13 repelling beads joined by 18 springs

Classical beads a to m move in three dimensions. Each of the springs ab, ad, bc, bj, bl, cd, de, ef, el, em, fg, gh, gm, hi, hk, hl, ij, jk has the energy r²/2, and each of the 78 pairs of beads adds 1/r³, r being their distance. Springs can cross. Enclose the lowest energy E₀.

Bounds are rounded outwards (lower ones down, upper ones up), the best c down, and energies in other dimensions up. Unless stated otherwise, gaps come from the printed bounds.

For any w > 0, 1/r³ ≥ m(w) − wr²/2 with m = (5/2)(w/3)^(3/5), and equality at w = 3/r⁵. Giving each pair a weight w leaves Σ m(w) plus a quadratic form in the positions, with the matrix Ω = L − L(w), where L is the springs' graph Laplacian and L(w) that of the weights. So Ω ⪰ 0 proves E₀ ≥ Σ m(w).

Equal weights. The degrees are 2, 4, 2, 3, 4, 2, 3, 4, 2, 3, 2, 3, 2, and det(λ − L) = λ(λ − 2)³(λ − 4)(λ² − 8λ + 13)(λ³ − 9λ² + 21λ − 10)². Its lowest nonzero root, 0.6385, must cover the eigenvalue 13w of L(w), so w = 0.04911 (rounded down) and E₀ ≥ 16.53.

Paths. There are 18, 30, 24, 6 pairs at graph distances D = 1, 2, 3, 4. Try w = c/D⁵. By Cauchy–Schwarz a pair's r² is at most D times the sum of r² along a shortest path, so it loads each spring there by c/D⁴, shared equally among such paths. The loads, divided by c, are
bj de gh: 1 + 5/16 + 6/81 + 2/256 = 1.3944
bl el hl: 1 + 5/16 + 6/81 + (4/3)/256 = 1.3918
ab bc ef em hi hk: 1 + 3/16 + (7/2)/81 + 1/256 = 1.2346
ad cd fg gm ij jk: 1 + 2/16 + (5/2)/81 + (4/3)/256 = 1.1611
Loads up to 1 keep Ω ⪰ 0, so c ≈ 0.7172. The unrounded c gives m ≈ 1.05934, 0.13242, 0.03923, 0.01655 and E₀ ≥ 24.08. Testing Ω directly allows c = 0.8139, for 25.98.

Free weights. E is convex in the Gram matrix of the beads, so its minimum in 12 dimensions is easy to find, and its unrounded distances give the best w, here rounded down.
pairs | D | r | w | m | r in 3D
ab bc ef em hi hk | 1 | 1.365 | 0.632 | 0.9820 | 1.37
ad cd fg gm ij jk | 1 | 1.337 | 0.703 | 1.0467 | 1.34
bj de gh | 1 | 1.422 | 0.515 | 0.8685 | 1.43
bl el hl | 1 | 1.377 | 0.605 | 0.9566 | 1.36
ac fm ik | 2 | 1.659 | 0.238 | 0.5465 | 1.64
ae bi bk ce fh hm | 2 | 2.314 | 0.0452 | 0.2017 | 2.34–2.35
aj cj df dm gi gk | 2 | 2.618 | 0.0244 | 0.1393 | 2.62–2.69
al cl fl il kl lm | 2 | 2.086 | 0.076 | 0.2755 | 2.01–2.08
bd eg hj | 2 | 1.814 | 0.152 | 0.4176 | 1.84
be bh eh | 2 | 2.283 | 0.0483 | 0.2099 | 2.34
dl gl jl | 2 | 1.888 | 0.125 | 0.3714 | 1.83
af ai ak am cf ci ck cm fi fk im km | 3 | 3.381 | 0.00679 | 0.0647 | 3.15–3.63
ah bf bm ch ei ek | 3 | 3.192 | 0.00905 | 0.0769 | 3.22–3.28
bg dh ej | 3 | 3.110 | 0.0103 | 0.0831 | 3.16
dg dj gj | 3 | 3.110 | 0.0103 | 0.0831 | 3.15
ag cg di dk fj jm | 4 | 3.626 | 0.00478 | 0.0524 | 3.64–3.71
Ω has the diagonal 0.24, 1.249, 0.24, 0.713, 1.249, 0.24, 0.713, 1.249, 0.24, 0.713, 0.24, 0.354, 0.24, and exact elimination finds only the positive pivots 0.240, 0.685, 0.005, 0.208, 0.538, 0.07, 0.06, 0.182, 0.005, 0.004, 0.001, 0.001. So E₀ ≥ 28.033. Weights of 14 digits (0.02 s) give 28.050, and with the best of 150 descents in 3D,
28.050 ≤ E₀ ≤ 28.075.

Relative to the upper bound, the gap is 41% with equal weights, 14% with paths, 7.5% with the best c and 0.089% with free weights. The relaxed optimum spans 6 dimensions (numerically), with Σx² = 17.5, 17.5, 1.38, 1.38, 1.38, 0.317 along its principal axes. The trial has Σx² = 18.1, 18.1, 4.08. Of the gap, from unrounded values, 2.3% is the quadratic form Ω, and the tangents lose 97.7%, led by the rows of af (36.8%), al (16.1%) and dl (14.5%). The best energies found in 1D (78.247) and in 2D (31.172) obey the same bound.